A band-filling lower bound for the Hubbard model on the square lattice with diagonal bonds at n = 1

Spin-½ electrons move on an infinite two-dimensional lattice. The bond vectors, in the lattice basis, are of two types:
  α (sides): (1,0), (0,1), with t = 1
  β (diagonals): (1,1), (1,−1), with t = −0.3
Each site has eight bonds.

  H = −Σ_bonds t T_ij + Σ_sites U d_i,

with T_ij = Σ_σ (c†_iσ c_jσ + h.c.), n_i = n_i↑ + n_i↓ and d_i = n_i↑ n_i↓. Here U = 8. There is n = 1 electron per site, and e is the ground-state energy per site. How well does Pauli's principle for the Hubbard operators bound e?

Bounds are rounded outwards (lower ones down, upper ones up). Gaps and percentages come from the printed numbers.

All sites are equivalent, so a ground state averaged over lattice symmetries and spin rotations has ⟨n_iσ⟩ = 1/2. Split c_σ into ξ_σ = c_σ(1 − n_−σ) and η_σ = c_σ n_−σ. Their mean anticommutators are 1/2 and 1/2, with no cross term. On a site Σ_σ η†η = 2d and ξ†η = 0, so for any μ and λ, H − μN is a quadratic form in (ξ, η). Each level ε of the hopping matrix gives it the block [[ε − μ, ε − λ], [ε − λ, ε − μ + 4]]. Since 0 ≤ A†A ≤ {A, A†} for any sum A of these operators, the matching block of occupations lies between 0 and diag(1/2, 1/2). Its least energy f is the sum of the negative eigenvalues of that diagonal matrix times the form's block. They solve E² − τE + D = 0, with τ the product's trace and D its determinant. With both spins,
  e ≥ μ + 2 avg f(ε),
where avg is the mean over the levels.

The band is ε = −2 cos k₁ − 2 cos k₂ + 0.6 cos(k₁ + k₂) + 0.6 cos(k₁ − k₂). Let w sum the products of t over the walks of j steps from the origin to each site. By j:
    1: 1 on (−1,0), (0,−1), (0,1), (1,0); −0.3 on (−1,−1), (−1,1), (1,−1), (1,1). Σw² = 4.36.
    2: 4.36 on (0,0); 2 on 4 sites; −1.2 on 4 sites; 1.18 on 4 sites; −0.6 on 8 sites; 0.09 on 4 sites. Σw² = 49.2516.
    3: 10.62 on 4 sites; −7.2 on (0,0); −5.643 on 4 sites; 3.81 on 8 sites; −3.6 on 4 sites; −1.8 on 4 sites; 1.54 on 4 sites; −0.981 on 8 sites; 0.27 on 8 sites; −0.027 on 4 sites. Σw² = 829.0516.
    4: 49.2516 on (0,0); 33.72 on 4 sites; −30.744 on 4 sites; 23.7544 on 4 sites; −16.896 on 8 sites; 10.4496 on 4 sites; −7.848 on 4 sites; 7.24 on 8 sites; −4.032 on 8 sites; 2.1286 on 4 sites; −1.524 on 8 sites; 1.08 on 4 sites; 0.5724 on 8 sites; −0.108 on 8 sites; 0.0081 on 4 sites. Σw² ≈ 16572.
The moment M_j = avg ε^j is (−1)^j w at the start, and M_2j = Σw². These and longer walks give M_1 = 0, M_2 = 4.36, M_3 = 7.2, M_4 = 49.2516, M_5 = 163.44, M_6 = 829.0516, M_7 = 3468.024 and M_8 ≈ 16572. Numbers marked ≈ are rounded from exact fractions, which the later steps use.

A site's |t| add up to 5.2, so x = ε/5.2 lies in [−1, 1], and any polynomial p(x) ≤ f there gives a bound. It suffices that p ≤ 0, p ≤ τ and p² − τp + D ≥ 0, which exact root isolation confirms. The mean of x^j is M_j/5.2^j, shown rounded where it is long.
  μ = 2.1, λ = 0: τ = ε − 0.1, D = −0.05ε − 0.9975, p = −2.338x² + 2.6x − 1.119, and 2.1 + 2(−1.119 − 2.338 × 109/676) gives e ≥ −0.8920.
  μ = 1.9, λ = −0.3: τ = ε + 0.1, D = −0.1ε − 1.02, p = 0.494x⁴ + 0.62x³ − 2.636x² + 2.237x − 0.992, and 1.9 + 2(−0.992 − 2.636 × 109/676 + 0.62 × 0.051206 + 0.494 × 0.067361) gives e ≥ −0.8041.
  μ = 2, λ = −0.3: τ = ε, D = −0.15ε − 1.0225, p = −1.021x⁶ − 0.324x⁵ + 2.248x⁴ + 0.501x³ − 3.042x² + 2.247x − 1.02, and 2 + 2(−1.02 − 3.042 × 109/676 + 0.501 × 0.051206 + 2.248 × 0.067361 − 0.324 × 0.042987 − 1.021 × 0.041934) gives e ≥ −0.7804.
For the last, with each entry rounded from its exact value:
ε | τ | D | roots | f | p
−5.2 | −5.200 | −0.243 | −5.246, 0.046 | −5.246 | −5.259
−3.9 | −3.900 | −0.438 | −4.009, 0.109 | −4.009 | −4.021
−2.6 | −2.600 | −0.633 | −2.824, 0.224 | −2.824 | −2.832
−1.3 | −1.300 | −0.828 | −1.768, 0.468 | −1.768 | −1.771
0 | 0 | −1.023 | −1.011, 1.011 | −1.011 | −1.020
1.3 | 1.300 | −1.218 | −0.631, 1.931 | −0.631 | −0.632
2.6 | 2.600 | −1.413 | −0.461, 3.061 | −0.461 | −0.480
3.9 | 3.900 | −1.608 | −0.376, 4.276 | −0.376 | −0.382
5.2 | 5.200 | −1.803 | −0.326, 5.526 | −0.326 | −0.411

Upper bounds come from trial states. Uncorrelated sites, filled at random so as to minimize just the on-site terms, have energy 0. A Hartree–Fock state in a doubled cell (local spins up to 0.45, hardly any net spin) gives e ≤ −0.4658. Separate strips holding 3/4 of the bonds, in matrix-product states of bond dimension 120, give e ≤ −0.4575. A gap is the distance from a lower bound to −0.4658, relative to the energy 0.4658 gained over the uncorrelated sites.

Higher degrees use longer walks:
highest degree allowed | μ | λ | lower bound | gap | seconds
2 | 2.1 | 0 | −0.8920 | 91% | 0.3
4 | 1.9 | −0.3 | −0.8041 | 73% | 0.2
6 | 2 | −0.3 | −0.7804 | 68% | 0.3
8 | 1.92 | −0.3 | −0.7671 | 65% | 0.3
12 | 1.85 | −0.3 | −0.7662 | 64% | 0.5
16 | 1.89 | −0.3 | −0.7661 | 64% | 1
24 | 1.88 | −0.3 | −0.7661 | 64% | 6

Bounding the two parts of H separately gives −1.6763 for the free band (at degree 24) and 0 for the on-site term, a gap of 260%. The table's last row closes 75% of that. With λ = μ, so that no multiple of ξ†η = 0 is added to H − μ Σ c†c, degree 24 gives −1.1881 in place of −0.7661.

Anderson's bound instead spreads one cell of H − μN over equivalent terms of an operator h on the sites 00 01 02 10 11 12, numbered from 1, and takes its lowest level over all particle numbers. Sites are named by position, so 10 is the site at (1,0). The best weights, at μ = 3.33, round to
  h = −1.15(T_12 + T_23 + T_45 + T_56)/4 − 0.25(T_14 + T_36)/2 − 0.6 T_25 + 0.6(T_15 + T_24 + T_26 + T_35)/4 + 1.86(d_1 + d_3 + d_4 + d_6)/4 + 6.14(d_2 + d_5)/2 − 0.62(n_1 + n_3 + n_4 + n_6)/4 − 2.71(n_2 + n_5)/2.
With 0, 1, 2, … electrons the lowest levels are about 0.00, −1.98, −3.25, −3.53, −3.85, −4.06, −4.180, −3.98, −3.76, −3.40, −2.98, −1.16, 1.34. The proved minimum gives e ≥ −4.1803 + 3.33 = −0.8503. A separate certificate, not shown, has less rounded coefficients, and its own minimum over all particle numbers gives −0.8502.
Below, U varies, and new upper bounds are from mean-field states.
U | separate parts | degree 24 | cluster | upper bound
2 | −1.6763 | −1.2966 | −1.5976 | −1.1621
4 | −1.6763 | −1.0602 | −1.2813 | −0.7969
8 | −1.6763 | −0.7661 | −0.8502 | −0.4658
16 | −1.6763 | −0.4766 | −0.4616 | −0.2452
32 | −1.6763 | −0.2617 | −0.2306 | −0.1243
The cluster beats the degree-24 bound at U = 16 and 32.

Result: −0.7661 ≤ e ≤ −0.4658, a gap of 64%. The lower bound comes from band filling at degree 16, by a separate certificate that is not shown.